14 strictly correlated electrons in a harmonic dot

In the continuous plane, 14 electrons have the angle-averaged density ρ of oscillator orbitals of unit length. By radial nodes and angular momentum, the occupations are 2 in (0, 0), 4 in (0, 1), 4 in (0, 2), 2 in (1, 0) and 2 in (0, 3). Pairs at distance d repel with w = exp(−d/5)/d. V is the least mean repulsion of any plan, a joint distribution of the 14 positions with density ρ.

Bounds on V are rounded outwards (lower ones down, upper ones up), and percentages come from the printed numbers unless stated otherwise.

A first bound uses only ∫r²ρ = 2·1 + 4·2 + 4·3 + 2·3 + 2·4 = 36. As Σ_{i<j} d² = 14Σ|r_i|² − |Σr_i|², the mean d² of the 91 pairs is at most (2/13)·36 ≈ 5.54, and since w is falling and convex in d², V is at least 91 times w at that d²: V ≥ 24.1.

Upper bounds. The mean number N(r) within r is 1, 2, … at r = 0.529, 0.775, 0.965, 1.12, 1.25, 1.38, 1.49, 1.60, 1.72, 1.84, 1.98, 2.14, 2.38. Cut ρ into 2800 thin annuli of equal weight, deal them into 200 equally likely configurations, optimize each one's angles and rotate it at random. Placing electrons at N(r) = t, 1 + t, 2 + t, … for 0 < t < 1 gives V ≤ 35.478, the zigzag t, 2 − t, 2 + t, 4 − t, 4 + t, … gives 35.408, and annealing the deal gives 35.366 (31 s).

Lower bounds. Suppose w ≥ g = u(r) + u(r′) + Σ_{l≤L} K_l(r, r′) cos lθ at all radii and mutual angles θ, where each kernel K_l is positive semidefinite. Summed over all pairs and self-pairs, its term is a sum of squared multipole moments, which average at least those of ρ (zero for l > 0). So V ≥ 13∫ρu + ½∬ρρK₀ − ½Σ∫ρK_l(r, r). A semidefinite program finds g in 20 radial splines, and interval arithmetic checks it everywhere, lowering it slightly where needed. Gaps to the best plan are relative to its repulsion:
L | unknowns | V ≥ | gap | time | g at r = r′ = 1.5
0 | 210 | 20.127 | 43% | 5 s | 0.183
1 | 420 | 28.968 | 18% | 7 s | 0.307 + 0.191 cos θ
2 | 630 | 32.607 | 7.8% | 6 s | 0.386 + 0.306 cos θ + 0.103 cos 2θ
3 | 840 | 34.218 | 3.2% | 7 s | 0.439 + 0.385 cos θ + 0.165 cos 2θ + 0.057 cos 3θ
4 | 1050 | 34.926 | 1.2% | 8 s | 0.478 + 0.449 cos θ + 0.218 cos 2θ + 0.099 cos 3θ + 0.034 cos 4θ
6 | 1470 | 35.309 | 0.16% | 14 s | 0.519 + 0.515 cos θ + 0.273 cos 2θ + 0.144 cos 3θ + 0.070 cos 4θ + 0.029 cos 5θ + 0.008 cos 6θ
8 | 1890 | 35.326 | 0.11% | 25 s | 0.527 + 0.528 cos θ + 0.284 cos 2θ + 0.153 cos 3θ + 0.077 cos 4θ + 0.035 cos 5θ + 0.012 cos 6θ + 0.003 cos 7θ
12 | 2730 | 35.327 | 0.11% | 47 s | 0.526 + 0.527 cos θ + 0.283 cos 2θ + 0.152 cos 3θ + 0.077 cos 4θ + 0.035 cos 5θ + 0.012 cos 6θ + 0.003 cos 7θ
Terms of g under 0.0005 in size are left out.

So 35.327 ≤ V ≤ 35.366. What follows is uncertified. In the best plan, multipole fluctuations account for 2% of the unrounded gap (l = 0), 4% (l = 1), 8% (l = 2), 6% (l = 3), 4% (l = 4) and 5% (l = 5). The rest is any other l, w − g on the plan's pairs, and discretization.

The bound's derivative approximates the Kantorovich potential v = δV/δρ; a trap −v would balance the repulsion. The last three columns are averages over the best plan, for an electron at r and for the count within r:
r | N(r) | ρ | v − v(2.8) | outward force | distance to nearest neighbour | count's variance
0.23 | 0.21 | 1.2 | 5.00 | 0.43 | 1.0 | 0.2
0.4 | 0.60 | 1.1 | 4.90 | 0.79 | 1.0 | 0.2
0.78 | 2.02 | 0.96 | 4.47 | 1.4 | 1.0 | 0.6
1 | 3.21 | 0.98 | 4.13 | 1.8 | 1.0 | 0.2
1.2 | 4.58 | 1.0 | 3.73 | 2.2 | 1.0 | 0.4
1.4 | 6.21 | 0.98 | 3.25 | 2.6 | 1.0 | 0.4
1.6 | 7.97 | 0.88 | 2.72 | 2.8 | 1.0 | 0.5
1.7 | 8.85 | 0.80 | 2.44 | 2.8 | 1.0 | 0.8
1.9 | 10.46 | 0.62 | 1.89 | 2.6 | 1.2 | 0.8
2.1 | 11.76 | 0.43 | 1.38 | 2.4 | 1.2 | 0.2
2.5 | 13.32 | 0.15 | 0.514 | 1.9 | 1.4 | 0.3
2.8 | 13.78 | 0.051 | 0 | 1.5 | 1.6 | 0.2

How closely the rounded series for g follow w at r = r′ = 1.5 (rounded and not yet lowered, they can slightly exceed it):
θ | w | L = 1 | L = 2 | L = 4 | L = 12
15° | 2.361 | 0.491 | 0.771 | 1.187 | 1.434
30° | 1.103 | 0.472 | 0.703 | 0.959 | 1.040
45° | 0.692 | 0.442 | 0.602 | 0.691 | 0.692
60° | 0.494 | 0.403 | 0.488 | 0.478 | 0.489
75° | 0.380 | 0.356 | 0.376 | 0.352 | 0.379
90° | 0.308 | 0.307 | 0.283 | 0.294 | 0.308
105° | 0.261 | 0.258 | 0.218 | 0.260 | 0.260
120° | 0.229 | 0.212 | 0.182 | 0.227 | 0.228
150° | 0.193 | 0.142 | 0.172 | 0.181 | 0.194
180° | 0.183 | 0.116 | 0.183 | 0.182 | 0.181

Each program's dual is a relaxed pair distribution. In any plan 14 + 2⟨Σ_{i<j} cos lθ⟩ is a mean square, but these distributions need to keep it nonnegative only for l ≤ L:
l | L = 1 | L = 2 | L = 4 | L = 12 | plan
1 | 0.4 | 0.1 | 0.3 | 0.4 | 0.4
2 | −162 | 1.6 | 0.4 | 0.8 | 0.7
3 | 52 | −152 | 1.6 | 0.6 | 0.8
4 | 177 | 61 | 8 | 5 | 6
5 | −44 | 31 | −101 | 8 | 6
6 | −129 | 152 | 81 | 4 | 5